Weighted cluster bounds for the Hubbard model on a chain with four-rings and four sites per cell at n = 1

Spin-½ electrons move on an infinite one-dimensional lattice with sites A, B, C and D in each cell. Each cell's bonds, with the far end's cell offset in brackets, are of four types:
  α: A–C, B–C
  β: C–D
  γ: A–B(1)
  δ: C–C(1)
Coordination numbers are 2 for A and B, 5 for C, and 1 for D.

  H = −Σ_bonds t T_ij + Σ_sites (U/2) q_i²,

with T_ij = Σ_σ (c†_iσ c_jσ + h.c.) and q_i = n_i − 1. Here t = 1 and U = 2. There is n = 1 electron per site, and e is the ground-state energy per site. How well do clusters of 2 to 8 sites, and stars, bound e from below?

Bounds are rounded outwards (lower ones down, upper ones up), and levels are rounded down unless marked “about”. Unless stated otherwise, gaps and percentages come from the printed numbers.

Single bonds. Sharing each site's terms equally among its bonds writes H as a sum of two-site operators h.
  α, 2 per cell (1 = A, 2 = C): h = −T_12 + 0.5 q_1² + 0.2 q_2². With N = 0 to 4 electrons the lowest levels are 0.7, 0.35 − 0.05√409 ≥ −0.6612, 0.35 − 0.05√1649 ≥ −1.6804, 0.35 − 0.05√409 ≥ −0.6612 and 0.7.
  β, 1 per cell (1 = C, 2 = D): h = −T_12 + 0.2 q_1² + q_2². The levels are 1.2, 0.6 − 0.2√29 ≥ −0.4771, 0.6 − 0.2√109 ≥ −1.4881, 0.6 − 0.2√29 ≥ −0.4771 and 1.2.
  γ, 1 per cell (1 = A, 2 = B): h = −T_12 + 0.5(q_1² + q_2²). The levels are 1, −0.5, 0.5 − 0.5√17 ≥ −1.5616, −0.5 and 1.
  δ, 1 per cell (1 = C, 2 = C): h = −T_12 + 0.2(q_1² + q_2²). The levels are 0.4, −0.8, 0.2 − 0.2√101 ≥ −1.8100, −0.8 and 0.4.
The minima add, so e ≥ [2 × (−1.6804) − 1.4881 − 1.5616 − 1.81]/4 ≥ −2.0552.

Stars. Give each site its own terms and half of each of its bonds. Its neighbours then enter through a single orbital 2, with hopping ½√(Σt²).
  A and B: Σt² = 2 × 1², so h = −√0.5 T_12 + q_1², with lowest levels 1, 0.5 − 0.5√3 ≥ −0.3661, −1, 0.5 − 0.5√3 ≥ −0.3661 and 1 for N = 0 to 4.
  C: Σt² = 5 × 1², so h = −√1.25 T_12 + q_1², with lowest levels 1, 0.5 − 0.5√6 ≥ −0.7248, 0.5 − 0.5√21 ≥ −1.7913, 0.5 − 0.5√6 ≥ −0.7248 and 1 for N = 0 to 4.
  D: Σt² = 1², so h = −0.5 T_12 + q_1², with lowest levels 1, 0.5 − 0.5√2 ≥ −0.2072, 0.5 − 0.5√5 ≥ −0.6181, 0.5 − 0.5√2 ≥ −0.2072 and 1 for N = 0 to 4.
So e ≥ [2 × (−1.0000) − 1.7913 − 0.6181]/4 ≥ −1.1024.

Upper bounds come from trial states. Uncorrelated sites, filled at random so as to minimize just the on-site terms, have energy 0. A Hartree–Fock state in a doubled cell (local spins up to 0.31, hardly any net spin) gives e ≤ −0.79696. Matrix-product states of bond dimension 16, 40 and 100 give e ≤ −0.85718, −0.87119 and −0.87147. A gap is the distance from a lower bound to −0.87147, relative to the energy 0.87147 gained over the uncorrelated sites.

Anderson's clusters. Averaging a ground state over the lattice's symmetries keeps its energy and gives equivalent terms equal means. The equivalent sites are A ~ B. So if a cluster operator h has the same total coefficient, for each type of term, as one cell of H, then 4e = ⟨h⟩, which is at least the lowest level λ of h over all sectors of particle number and Sᶻ. Particle–hole symmetry makes a chemical potential unnecessary. A cluster's means refer to the lowest state of h, or to a mixture if there are several. Several clusters (I, II, …) may share h, and then their λ add. In equal sharing, each of them counts once for every symmetric copy that it has per cell. The table gives the lower bound on e when each total is shared equally, and when the shares are optimized. Sites are named by position, so B1 is site B of cell 1.
row | sites | shape | bonds | largest sector | equal weights | optimized | gap | seconds
(a) | A0 C0 D0; A0 C0 B1; A0 C0 C1 | path; path; path | 1α 1β; 1α 1γ; 1α 1δ | 9 | −1.44719 | −1.38510 | 59% | <0.1
(b) | A0 C0 B1; C0 D0 C1 | path; path | 1α 1γ; 1β 1δ | 9 | −1.49549 | −1.41689 | 63% | <0.1
(c) | A0 C0 B1 C1; A0 B0 C0 D0 | 4-ring; star | 2α 1γ 1δ; 2α 1β | 36 | −1.26561 | −1.12790 | 29% | <0.1
(d) | A0 C0 B1 C1; A0 C0 D0 B1 | 4-ring; path | 2α 1γ 1δ; 1α 1β 1γ | 36 | −1.24423 | −1.13510 | 30% | 0.1
(e) | A0 C0 D0 B1 C1 | 4-ring, one dangling site | 2α 1β 1γ 1δ | 100 | −1.01831 | −0.98070 | 13% | <0.1
(f) | A0 C0 D0 B1 C1 D1 | 4-ring, two dangling sites | 2α 2β 1γ 1δ | 400 | −0.97600 | −0.97600 | 12% | <0.1
(g) | A0 B0 C0 D0 B1 C1 D1 | 4-ring, three dangling sites | 3α 2β 1γ 1δ | 1225 | −1.02165 | −0.93726 | 7.5% | 1
(h) | A0 C0 A1 B1 C1 D1 C2 | 4-ring, three dangling sites | 3α 1β 1γ 2δ | 1225 | −0.99626 | −0.89045 | 2.2% | 2
(i) | A0 C0 A1 B1 C1 D1 B2 C2 | two 4-rings, one dangling site | 4α 1β 2γ 2δ | 4900 | −0.96620 | −0.88117 | 1.1% | 7
With equal weights (g) and (h) each lose to some smaller cluster. Optimized, (g) with 7 sites beats every equal-weight row.

Number the sites as listed, from 1. Row (a) has bonds α 12, β 23 in I, α 12, γ 13 in II and α 12, δ 23 in III. Its optimized weights round to
  h on I = −0.55 T_12 − T_23 − 0.09 q_1² + 0.28 q_2² + q_3².
  h on II = −0.75 T_12 − T_13 + 1.65 q_1² + 0.45 q_3² − 0.1 q_2².
  h on III = −0.7 T_12 − T_23 − 0.01 q_1² + 0.78 q_2² + 0.04 q_3².
With 0, 1, 2, … electrons the lowest levels are about 1.19, −0.57, −1.790, −1.789, −1.790, −0.57, 1.19 on I; 2.00, −0.39, −1.682, −1.683, −1.682, −0.39, 2.00 on II; 0.81, −0.87, −2.069, −2.069, −2.069, −0.87, 0.81 on III. The proved minima give e ≥ [−1.79024 − 1.68324 − 2.06891]/4 ≥ −1.38560. A separate certificate, not shown, has less rounded coefficients, and its own minima over all particle numbers give −1.38510.

Row (c) has bonds α 12 34, γ 13, δ 24 in I and α 13 23, β 34 in II. Its optimized weights round to
  h on I = −1.71(T_12 + T_34)/2 − T_13 − T_24 + 2(q_1² + q_3²)/2 + 0.73(q_2² + q_4²)/2.
  h on II = −0.29(T_13 + T_23)/2 − T_34 + 0.27 q_3² + q_4².
The levels are about 2.73, 0.14, −2.11, −2.62, −3.007, −2.62, −2.11, 0.14, 2.73 on I; 1.27, −0.44, −1.503, −1.505, −1.505, −1.505, −1.503, −0.44, 1.27 on II. The proved minima give e ≥ [−3.00696 − 1.50465]/4 ≥ −1.12791. Keeping more decimals of the minima gives −1.12790.

Row (e) has bonds α 12 45, β 23, γ 14, δ 25. Its optimized weights round to
  h = −1.34 T_12 − 0.66 T_45 − T_23 − T_14 − T_25 + 1.14 q_1² + 0.86 q_4² + 1.2 q_2² − 0.2 q_5² + q_3².
The levels are about 4.00, 0.79, −1.92, −3.16, −3.922, −3.923, −3.922, −3.16, −1.92, 0.79, 4.00. The proved minimum gives e ≥ −3.92297/4 ≥ −0.98075. A separate certificate with less rounded coefficients gives −0.98070.

Row (h) has bonds α 12 35 45, β 56, γ 14, δ 25 57. In its certificate, h is the sum over rows of the coefficient times the average of the operators.
operators | equal share | mean at equal shares (uncertified) | optimized coefficient, rounded
T_ij on α bonds, total −2:
  T_12 | 1/3 | 0.96 | −0.53
  T_35 | 1/3 | 0.89 | −0.42
  T_45 | 1/3 | 0.48 | −1.05
T_ij on δ bonds, total −1:
  T_25 | 1/2 | 0.43 | −0.64
  T_57 | 1/2 | 0.76 | −0.36
q_i² on A and B, total 2:
  q_1² | 1/3 | 0.38 | 0.96
  q_3² | 1/3 | 0.15 | 0
  q_4² | 1/3 | 0.33 | 1.04
q_i² on C, total 1:
  q_2² | 1/3 | 0.20 | −0.07
  q_5² | 1/3 | 0.42 | 1.07
  q_7² | 1/3 | 0.12 | 0
The terms that leave no choice add −T_56 − T_14 + q_6².
The levels are about 4.00, 1.15, −1.29, −2.60, −3.51, −3.563, −3.563, −3.563, −3.563, −3.563, −3.51, −2.60, −1.29, 1.15, 4.00. The proved minimum gives e ≥ −3.56279/4 ≥ −0.89070. A separate certificate with less rounded coefficients gives −0.89045. Equal weights let ⟨T_12⟩ exceed ⟨T_45⟩ by 0.48, and the optimum brings both to about 0.72.

Reweighting (h) gains 0.10581, or 85% of its gap at equal weights. By the unrounded bounds of separate runs, reweighting only q_i² gives 66% of that gain and only T_ij gives 18%.

The gap 0.01898 of (h) splits among the terms of H by the difference of their uncertified means:
term | coefficient per site | mean in the bound | in the best trial state | part of the gap
T_ij on α bonds | −0.5 | 0.7241 | 0.6790 | 0.0226
T_ij on β bonds | −0.25 | 1.3248 | 1.4327 | −0.0270
T_ij on γ bonds | −0.25 | 1.4458 | 1.4949 | −0.0123
T_ij on δ bonds | −0.25 | 0.6146 | 0.5032 | 0.0279
q_i² on A and B | 0.5 | 0.3202 | 0.3216 | 0.0007
q_i² on C | 0.25 | 0.3792 | 0.3845 | 0.0013
q_i² on D | 0.25 | 0.2520 | 0.2752 | 0.0058

Result: −0.88117 ≤ e ≤ −0.87147, a gap of 1.1%. The lower bound comes from row (i), by a separate certificate that is not shown. The best mean-field energy found, −0.79696, is too high by 0.07451 to 0.08421.